Lehmann's and Ritz's bounds from two functions for a quartic single well

(a) A particle on the line has H = −d²/dx² + V with V = x⁴/10 + x³/20 (ħ²/2m = 1). E₀ < E₁ < … are its levels. Enclose E₀ and E₁ with 2 × 2 matrices.
(b) As in (a), with V = x⁴/5 + x³/20.

Bounds, including those on roots, are rounded outwards (lower ones down, upper ones up). Percentage gaps come from the rounded numbers as printed.

(a) The harmonic potential V₀ = 16x²/25 + 24x/125 has levels eₙ = (4/5)(2n + 1) − 9/625. Since
  V − V₀ + 28/25 = (1/10)(x² + x/4 − 13/4)² + (3/800)(x − 59/15)² + 43/7500 ≥ 0
min–max gives E₂ ≥ 2491/625 − 28/25 = 1791/625 > 14/5.

Put K = H − 14/5, and take χ₁ = φ = e^(−3x²/8) and χ₂ = xφ. Then Kχ₁ = (x⁴/10 + x³/20 − 9x²/16 − 41/20)φ and Kχ₂ = (x⁵/10 + x⁴/20 − 9x³/16 − 11x/20)φ. Averaging over the normalized φ², x is Gaussian with mean 0 and variance 2/3, so ⟨x⟩ = 0, ⟨x²⟩ = 2/3, ⟨x³⟩ = 0, ⟨x⁴⟩ = 4/3, ⟨x⁵⟩ = 0, ⟨x⁶⟩ = 40/9, ⟨x⁷⟩ = 0, ⟨x⁸⟩ = 560/27, ⟨x⁹⟩ = 0 and ⟨x¹⁰⟩ = 1120/9. Then
  A₁₁ = (χ₁, Kχ₁) = ⟨x⁴/10 + x³/20 − 9x²/16 − 41/20⟩ = 2/15 − 3/8 − 41/20 = −55/24
  A₁₂ = (χ₁, Kχ₂) = ⟨x⁵/10 + x⁴/20 − 9x³/16 − 11x/20⟩ = 1/15
  A₂₂ = (χ₂, Kχ₂) = ⟨x⁶/10 + x⁵/20 − 9x⁴/16 − 11x²/20⟩ = 4/9 − 3/4 − 11/30 = −121/180
  B₁₁ = (Kχ₁, Kχ₁) = ⟨x⁸/100 + x⁷/100 − 11x⁶/100 − 9x⁵/160 − 599x⁴/6400 − 41x³/200 + 369x²/160 + 1681/400⟩ = 28/135 − 22/45 − 599/4800 + 123/80 + 1681/400 = 230417/43200
  B₁₂ = (Kχ₁, Kχ₂) = ⟨x⁹/100 + x⁸/100 − 11x⁷/100 − 9x⁶/160 + 361x⁵/6400 − 13x⁴/100 + 117x³/80 + 451x/400⟩ = 28/135 − 1/4 − 13/75 = −583/2700
  B₂₂ = (Kχ₂, Kχ₂) = ⟨x¹⁰/100 + x⁹/100 − 11x⁸/100 − 9x⁷/160 + 1321x⁶/6400 − 11x⁵/200 + 99x⁴/160 + 121x²/400⟩ = 56/45 − 308/135 + 1321/1440 + 33/40 + 121/600 = 19591/21600
and the overlaps are S = [[1, 0], [0, 2/3]]. A is negative definite, with determinant 33179/21600.

Write E = 14/5 − s. Ritz's det(A + sS) = 0 is 14400s² − 47520s + 33179 = 0, with roots of at least 2.296 and 1.003. Lehmann's det(B + sA) = 0 is 95555520s² − 350553280s + 298039577 = 0, with roots of at most 2.33 and 1.339. The latter is Ritz's method for 1/K on the vectors Kχ, and gives lower bounds on E₀ and E₁, since K has no third negative level.

So 0.470 ≤ E₀ ≤ 0.504 and 1.461 ≤ E₁ ≤ 1.797, gaps of 2.7% and 27% of the numerical spacing. The uncertified numerical values are 0.4848 and 1.7453.

(b) The harmonic potential V₀ = x² + x/5 has levels eₙ = (2n + 1) − 1/100. Since
  V − V₀ + 7/5 = x⁴/5 + x³/20 − x² − x/5 + 7/5 = (1/5)(x² + x/8 − 31/12)² + (29/960)(x − 34/29)² + 31/1305 ≥ 0
min–max gives E₂ ≥ 499/100 − 7/5 = 359/100 > 7/2.

Put K = H − 7/2, and take χ₁ = φ = e^(−x²/2) and χ₂ = xφ. Then Kχ₁ = (x⁴/5 + x³/20 − x² − 5/2)φ and Kχ₂ = (x⁵/5 + x⁴/20 − x³ − x/2)φ. Averaging over the normalized φ², x is Gaussian with mean 0 and variance 1/2, so ⟨x⟩ = 0, ⟨x²⟩ = 1/2, ⟨x³⟩ = 0, ⟨x⁴⟩ = 3/4, ⟨x⁵⟩ = 0, ⟨x⁶⟩ = 15/8, ⟨x⁷⟩ = 0, ⟨x⁸⟩ = 105/16, ⟨x⁹⟩ = 0 and ⟨x¹⁰⟩ = 945/32. Then
  A₁₁ = (χ₁, Kχ₁) = ⟨x⁴/5 + x³/20 − x² − 5/2⟩ = 3/20 − 1/2 − 5/2 = −57/20
  A₁₂ = (χ₁, Kχ₂) = ⟨x⁵/5 + x⁴/20 − x³ − x/2⟩ = 3/80
  A₂₂ = (χ₂, Kχ₂) = ⟨x⁶/5 + x⁵/20 − x⁴ − x²/2⟩ = 3/8 − 3/4 − 1/4 = −5/8
  B₁₁ = (Kχ₁, Kχ₁) = ⟨x⁸/25 + x⁷/50 − 159x⁶/400 − x⁵/10 − x³/4 + 5x² + 25/4⟩ = 21/80 − 477/640 + 5/2 + 25/4 = 5291/640
  B₁₂ = (Kχ₁, Kχ₂) = ⟨x⁹/25 + x⁸/50 − 159x⁷/400 − x⁶/10 + 2x⁵/5 − 3x⁴/20 + 3x³ + 5x/4⟩ = 21/160 − 3/16 − 9/80 = −27/160
  B₂₂ = (Kχ₂, Kχ₂) = ⟨x¹⁰/25 + x⁹/50 − 159x⁸/400 − x⁷/10 + 4x⁶/5 − x⁵/20 + x⁴ + x²/4⟩ = 189/160 − 3339/1280 + 3/2 + 3/4 + 1/8 = 1213/1280
and the overlaps are S = [[1, 0], [0, 1/2]]. A is negative definite, with determinant 11391/6400.

Write E = 7/2 − s. Ritz's det(A + sS) = 0 is 3200s² − 13120s + 11391 = 0, with roots of at least 2.851 and 1.248. Lehmann's det(B + sA) = 0 is 1458048s² − 6434944s + 6394655 = 0, with roots of at most 2.903 and 1.512.

So 0.597 ≤ E₀ ≤ 0.649 and 1.988 ≤ E₁ ≤ 2.252, gaps of 3.3% and 17% of the numerical spacing. The uncertified numerical values are 0.6172 and 2.2148.